Where Temple's bound loses for ¹A₁, ³B₂ and ¹B₂ in two electrons on charges 3/2, 3/2 and 1/2 (equilateral triangle, R = 2.5 bohr)

Two electrons move in the continuum around fixed point charges: X(1), X(2) and X(3) form an equilateral triangle of side R, where R = 2.5. In atomic units Ĥ = h₁ + h₂ + 1/r₁₂, with h = −∇²/2 − (3/2)/r_X(1) − (3/2)/r_X(2) − (1/2)/r_X(3). Energies omit the Coulomb energy among the centres, 2·(3/4)/2.5 + (9/4)/2.5 = 1.5. The point group is C2v, with X(1) at (0, 1.25, −0.31), X(2) at (0, −1.25, −0.31) and X(3) at (0, 0, 1.86). In each of the sectors ¹A₁ (totally symmetric), ³B₂ (transforming like y) and ¹B₂, the levels are E₀ ≤ E₁ ≤ …, with each multiplet counted once. How is a trial function's residual spread over kinetic energy, and what does weighting it gain?

Bounds are rounded outwards (lower ones and ρ down, upper ones up), and gaps and percentages come from the printed numbers. Gaps, w and w·m are rounded up, and shares of ‖r‖² down.

Certified lower bounds on the levels of h include −2.0590 (1a₁), −1.7695 (1b₂), −1.1136 (2a₁) and −0.7138 (2b₂). Their sums bound the levels of Ĥ, as the repulsion is positive. Bazley's projection, 1/r₁₂ ≥ (Q r₁₂ Q)⁻¹ with Q spanned by the pairs of 37 orbitals, restores part of it:

sector | some low configurations without repulsion | Bazley's E₀ ≥ | Bazley's E₁ ≥
¹A₁ | (1a₁)² −4.1180, (1b₂)² −3.5390, 1a₁ 2a₁ −3.1726 | −3.5563 | −2.9107
³B₂ | 1a₁ 1b₂ −3.8285, 1b₂ 2a₁ −2.8831, 1a₁ 2b₂ −2.7728 | −3.4281 | −2.5194
¹B₂ | 1a₁ 1b₂ −3.8285, 1b₂ 2a₁ −2.8831, 1a₁ 2b₂ −2.7728 | −3.0454 | −2.5305

For a normalized ψ of K symmetrized correlated Gaussians, λ = ⟨Ĥ⟩ is an upper bound and r = (Ĥ − λ)ψ is the residual. If λ < ρ ≤ E₁, then (Ĥ − E₀)(Ĥ − ρ) ≥ 0, which gives Temple's E₀ ≥ λ − ‖r‖²/(ρ − λ). Even with half its kinetic energy, h is certified to stay above −3.4. So with T the electrons' kinetic energy and any s > 0, Ĥ + c ≥ (T + s)/2 for c = 6.8 + s/2. Dividing the product by Ĥ + c discounts the residual's short wavelengths, and gives the weighted bound E₀ ≥ λ − μ(ρ + c)/(ρ − λ) for a certified μ ≥ 2⟨r|(T + s)⁻¹|r⟩. Both norms are rounded up far enough to cover the rounding of λ.

Both norms come from m(t) = ⟨r|exp(−tT)|r⟩, in which kinetic energies above about 1/t are damped: ‖r‖² = m(0), and μ must be at least 2∫exp(−st)m(t)dt over t > 0. That integrand is convex, so trapezoids overestimate it, and any μ ≥ Σ w·m will do. The weight w is exp(−st) times the lengths of the intervals beside t, with 2/s for the unbounded one. Each sector's first table has m for several bases, and that sum for the largest, all rounded up. Its second compares some smaller bases' gaps with their error, estimated by the height δ of their λ above the best one.

¹A₁ has ρ = −2.911, s = 2 and c = 7.8:

t | m, K = 16 | m, K = 64 | m, K = 256 | w | w·m
0 | 0.537 | 0.0962 | 0.0201 | 5.00×10⁻⁶ | 1.01×10⁻⁷
5×10⁻⁶ | not computed | not computed | 0.000385 | 2.00×10⁻⁵ | 7.70×10⁻⁹
2×10⁻⁵ | not computed | 0.0148 | 0.000144 | 9.50×10⁻⁵ | 1.37×10⁻⁸
0.0001 | not computed | 0.00575 | 5.30×10⁻⁵ | 0.000480 | 2.55×10⁻⁸
0.0005 | 0.0992 | 0.00196 | 2.06×10⁻⁵ | 0.00190 | 3.92×10⁻⁸
0.002 | 0.0419 | 0.000640 | 9.77×10⁻⁶ | 0.00947 | 9.26×10⁻⁸
0.01 | 0.0138 | 0.000189 | 3.63×10⁻⁶ | 0.0471 | 1.71×10⁻⁷
0.05 | 0.00346 | 5.08×10⁻⁵ | 8.51×10⁻⁷ | 0.172 | 1.47×10⁻⁷
0.2 | 0.000775 | 9.88×10⁻⁶ | 1.44×10⁻⁷ | 0.637 | 9.18×10⁻⁸
1 | 6.10×10⁻⁵ | 6.98×10⁻⁷ | 1.10×10⁻⁸ | 0.244 | 2.69×10⁻⁹

The sum is at most 6.93×10⁻⁷. With μ = 6.93×10⁻⁷ and λ = −3.54363042 the gap is 6.93×10⁻⁷·4.889/0.63263042 ≤ 0.00000536, against Temple's 0.0201/0.63263042 ≤ 0.0318. So E₀ ∈ [−3.54363578, −3.54363042].

K | λ | δ | ‖r‖² | μ | Temple gap/δ | weighted gap/δ
2 | −3.477 | 0.0666 | 2.55 | 0.121 | 68 | 16
4 | −3.519 | 0.0246 | 1.67 | 0.0440 | 112 | 14
16 | −3.5424 | 0.00123 | 0.537 | 0.00262 | 691 | 16
32 | −3.54346 | 0.000170 | 0.200 | 0.000395 | 1860 | 18
64 | −3.543614 | 1.64×10⁻⁵ | 0.0962 | 4.01×10⁻⁵ | 9272 | 19

³B₂ has ρ = −2.52, s = 2 and c = 7.8:

t | m, K = 16 | m, K = 64 | m, K = 256 | w | w·m
0 | 0.401 | 0.0759 | 0.0197 | 1.00×10⁻⁶ | 1.97×10⁻⁸
1×10⁻⁶ | not computed | not computed | 0.000964 | 5.00×10⁻⁶ | 4.82×10⁻⁹
5×10⁻⁶ | not computed | not computed | 0.000154 | 1.90×10⁻⁵ | 2.93×10⁻⁹
2×10⁻⁵ | not computed | 0.00777 | 6.84×10⁻⁵ | 9.50×10⁻⁵ | 6.50×10⁻⁹
0.0001 | not computed | 0.00289 | 3.18×10⁻⁵ | 0.000480 | 1.53×10⁻⁸
0.0005 | 0.0345 | 0.000690 | 1.49×10⁻⁵ | 0.00190 | 2.84×10⁻⁸
0.002 | 0.0160 | 0.000239 | 6.65×10⁻⁶ | 0.00947 | 6.30×10⁻⁸
0.01 | 0.00661 | 7.21×10⁻⁵ | 2.03×10⁻⁶ | 0.0471 | 9.57×10⁻⁸
0.05 | 0.00204 | 2.04×10⁻⁵ | 4.72×10⁻⁷ | 0.172 | 8.12×10⁻⁸
0.2 | 0.000443 | 4.18×10⁻⁶ | 7.53×10⁻⁸ | 0.637 | 4.80×10⁻⁸
1 | 3.28×10⁻⁵ | 2.54×10⁻⁷ | 4.22×10⁻⁹ | 0.244 | 1.03×10⁻⁹

The sum is at most 3.67×10⁻⁷. With μ = 3.67×10⁻⁷ and λ = −3.42304010 the gap is 3.67×10⁻⁷·5.28/0.90304010 ≤ 0.00000215, against Temple's 0.0197/0.90304010 ≤ 0.0219. So E₀ ∈ [−3.42304225, −3.42304010].

K | λ | δ | ‖r‖² | μ | Temple gap/δ | weighted gap/δ
4 | −3.409 | 0.0140 | 1.77 | 0.0282 | 142 | 12
8 | −3.4196 | 0.00344 | 0.858 | 0.00706 | 277 | 12
16 | −3.42242 | 0.000620 | 0.401 | 0.00138 | 717 | 13
32 | −3.422974 | 6.61×10⁻⁵ | 0.182 | 0.000164 | 3049 | 15
64 | −3.4230336 | 6.50×10⁻⁶ | 0.0759 | 1.69×10⁻⁵ | 12931 | 15

¹B₂ has ρ = −2.531, s = 2 and c = 7.8:

t | m, K = 16 | m, K = 64 | m, K = 256 | w | w·m
0 | 0.599 | 0.115 | 0.0218 | 5.00×10⁻⁶ | 1.09×10⁻⁷
5×10⁻⁶ | not computed | not computed | 0.00105 | 2.00×10⁻⁵ | 2.10×10⁻⁸
2×10⁻⁵ | not computed | not computed | 0.000376 | 9.50×10⁻⁵ | 3.58×10⁻⁸
0.0001 | not computed | 0.0108 | 0.000134 | 0.000480 | 6.44×10⁻⁸
0.0005 | 0.166 | 0.00357 | 5.38×10⁻⁵ | 0.00190 | 1.03×10⁻⁷
0.002 | 0.0666 | 0.00120 | 2.53×10⁻⁵ | 0.00947 | 2.40×10⁻⁷
0.01 | 0.0231 | 0.000348 | 9.02×10⁻⁶ | 0.0471 | 4.25×10⁻⁷
0.05 | 0.00596 | 8.98×10⁻⁵ | 2.19×10⁻⁶ | 0.172 | 3.77×10⁻⁷
0.2 | 0.00127 | 1.95×10⁻⁵ | 3.93×10⁻⁷ | 0.637 | 2.51×10⁻⁷
1 | 8.68×10⁻⁵ | 1.60×10⁻⁶ | 2.45×10⁻⁸ | 0.244 | 5.98×10⁻⁹

The sum is at most 1.64×10⁻⁶. With μ = 1.64×10⁻⁶ and λ = −2.9964574 the gap is 1.64×10⁻⁶·5.269/0.4654574 ≤ 0.0000186, against Temple's 0.0218/0.4654574 ≤ 0.0469. So E₀ ∈ [−2.9964760, −2.9964574].

K | λ | δ | ‖r‖² | μ | Temple gap/δ | weighted gap/δ
2 | −2.931 | 0.0655 | 2.18 | 0.104 | 83 | 21
4 | −2.965 | 0.0315 | 1.61 | 0.0454 | 118 | 17
8 | −2.986 | 0.0105 | 0.901 | 0.0166 | 189 | 18
16 | −2.9944 | 0.00206 | 0.599 | 0.00419 | 627 | 23
32 | −2.99613 | 0.000327 | 0.297 | 0.000702 | 1953 | 24

At most 2.72 m(t) of ‖r‖² can lie at kinetic energies T < 1/t, so the rest lies higher. That share is shown for the largest basis, using a lower bound on its ‖r‖². The table also gives the factors by which the error and the two norms fall as K grows, and the enclosure's width relative to the ionization energy (the ion's ground energy, from a separate trial function, less this level's upper bound: −2.058 + 3.543 = 1.485 for ¹A₁, −2.058 + 3.423 = 1.365 for ³B₂, −2.058 + 2.996 = 0.938 for ¹B₂).

sector | share of ‖r‖² | K | δ falls by | μ by | ‖r‖² by | width | seconds for the largest basis
¹A₁ | 1 − 2.72·0.000385/0.0200 ≥ 94% at T > 200000 | 16 → 64 | 75 | 65 | 5.6 | 0.00036% | 66
³B₂ | 1 − 2.72·0.000964/0.0196 ≥ 86% at T > 1000000 | 16 → 64 | 95 | 82 | 5.3 | 0.00016% | 66
¹B₂ | 1 − 2.72·0.00105/0.0217 ≥ 86% at T > 200000 | 8 → 32 | 32 | 24 | 3.0 | 0.0020% | 63